Weighted Anderson clusters for the spin-3/2 Heisenberg J₁–J₂ chain

Each site n ∈ ℤ has a spin Sₙ of length 3/2 (ħ = 1), and

H = Σₙ [Sₙ·Sₙ₊₁ − 0.5 Sₙ·Sₙ₊₂].

Bound the ground-state energy per site, e, by sharing each coupling among its copies in a finite cluster, equally and then optimally.

Gaps and percentage ranges come from the printed, rounded bounds, and the ranges are rounded outwards (lower ends down, upper ends up).

If the translates of K add up to H, then e is at least K's lowest level. All bounds are verified and rounded outwards. On S₁S₂S₃, equal shares give

K = (1/2) (S₁·S₂ + S₂·S₃) − (1/2) S₁·S₃.

For total spin 3/2, with S₁ + S₂ of length 0, 1, 2 or 3, the matrix is [[−15/8, 5√3/4, 0, 0], [5√3/4, −11/8, 2√15/5, 0], [0, 2√15/5, −3/8, 3√35/20], [0, 0, 3√35/20, 9/8]]. The sectors of K begin at −1.875 for total spin ½ (2 multiplets), −4.125 for 3/2 (4), −2.875 for 5/2 (3), −1.125 for 7/2 (2) and 1.125 for 9/2 (1). So e ≥ −4.125.

On S₁…S₅, equal shares give

K = (1/4) (S₁·S₂ + S₂·S₃ + S₃·S₄ + S₄·S₅) − (1/6) (S₁·S₃ + S₂·S₄ + S₃·S₅).

The lowest sectors of K begin at −3.461 for total spin ½ (20 multiplets), −3.9801 for 3/2 (34), −3.559 for 5/2 (36) and −2.972 for 7/2 (30). So e ≥ −3.981.

The lowest multiplet has ⟨S₁·S₂⟩ = −3.01, ⟨S₂·S₃⟩ = −2.78, ⟨S₃·S₄⟩ = −2.78 and ⟨S₄·S₅⟩ = −3.01; ⟨S₁·S₃⟩ = 2.20, ⟨S₂·S₄⟩ = 2.10 and ⟨S₃·S₅⟩ = 2.20. To first order, moving part of a positive coupling to a copy with a higher mean, or of a negative coupling to a copy with a lower mean, raises the level, though the joint optimum need not follow this for every copy. Optimizing and rounding gives

K = 0.15 S₁·S₂ + 0.35 S₂·S₃ + 0.35 S₃·S₄ + 0.15 S₄·S₅ − 0.2 S₁·S₃ − 0.1 S₂·S₄ − 0.2 S₃·S₅.

The lowest sectors of K begin at −3.521 for total spin ½, −3.962 for 3/2, −3.609 for 5/2 and −3.103 for 7/2. So e ≥ −3.962.

Matrix-product states of bond dimension χ give e ≤ −3.727 (χ = 2), −3.795 (χ = 4), −3.821 (χ = 8), −3.827 (χ = 16) and −3.829 (χ = 32 to 48). The table has each cluster's lower bound with equal shares, that level's total spin, and the bound with optimized shares. A gap is the distance to −3.829 as a fraction of |e| ≈ 3.829.

cluster | states | equal shares | total spin | gap | optimized | gap | time
S₁S₂S₃ | 64 | −4.125 | 3/2 | 7.7% | −4.125 | 7.7% | 0.01 s
S₁…S₄ | 256 | −4.155 | 0 | 8.5% | −4.125 | 7.7% | 0.04 s
S₁…S₅ | 1024 | −3.981 | 3/2 | 4.0% | −3.962 | 3.5% | 0.07 s
S₁…S₆ | 4096 | −4.007 | 0 | 4.6% | −3.962 | 3.5% | 1 s
S₁…S₇ | 16384 | −3.933 | 3/2 | 2.7% | −3.904 | 2.0% | 2 s

So −3.904 ≤ e ≤ −3.829. The lower bound comes from the row S₁…S₇, whose shares are listed below. On S₁…S₆ optimizing gains 0.045. With the rest kept equal, reweighting Sₙ·Sₙ₊₁ alone recovers over 99.9% of the unrounded gain; Sₙ·Sₙ₊₂ alone, 66% (separate gains need not add up).

On S₁…S₇, the rounded shares below, listed from left to right, prove e ≥ −3.904. At the optimum, some state of the lowest level gives all copies of a term one mean. The means are uncertified.

term | copies' means at equal shares | new shares | common mean at the optimum | trial state
Sₙ·Sₙ₊₁ | −3.04, −2.77, −2.78, −2.78, −2.77, −3.04 | 0.06, 0.16, 0.28, 0.28, 0.16, 0.06 | −2.833 | −2.788
Sₙ·Sₙ₊₂ | 2.20, 2.09, 2.11, 2.09, 2.20 | −0.11, −0.09, −0.1, −0.09, −0.11 | 2.140 | 2.084

The classical energy is −3.375, so fluctuations deepen it by 13.4 to 15.7%. Linear spin-wave theory gives −3.7980, above [−3.904, −3.829].

With coupling J on Sₙ·Sₙ₊₂, the cluster S₁…S₅ has these rounded best shares. The upper bounds use χ ≤ 16.

J | equal-share bound | shares of Sₙ·Sₙ₊₁ | Sₙ·Sₙ₊₂ | e ≥ | e ≤
−0.25 | −3.445 | 0.15, 0.35, 0.35, 0.15 | −0.1, −0.05, −0.1 | −3.423 | −3.314
−0.75 | −4.525 | 0.15, 0.35, 0.35, 0.15 | −0.3, −0.15, −0.3 | −4.510 | −4.353
−1 | −5.075 | 0.15, 0.35, 0.35, 0.15 | −0.4, −0.2, −0.4 | −5.062 | −4.888
−1.5 | −6.183 | 1/6, 1/3, 1/3, 1/6 | −0.5, −0.5, −0.5 | −6.173 | −5.972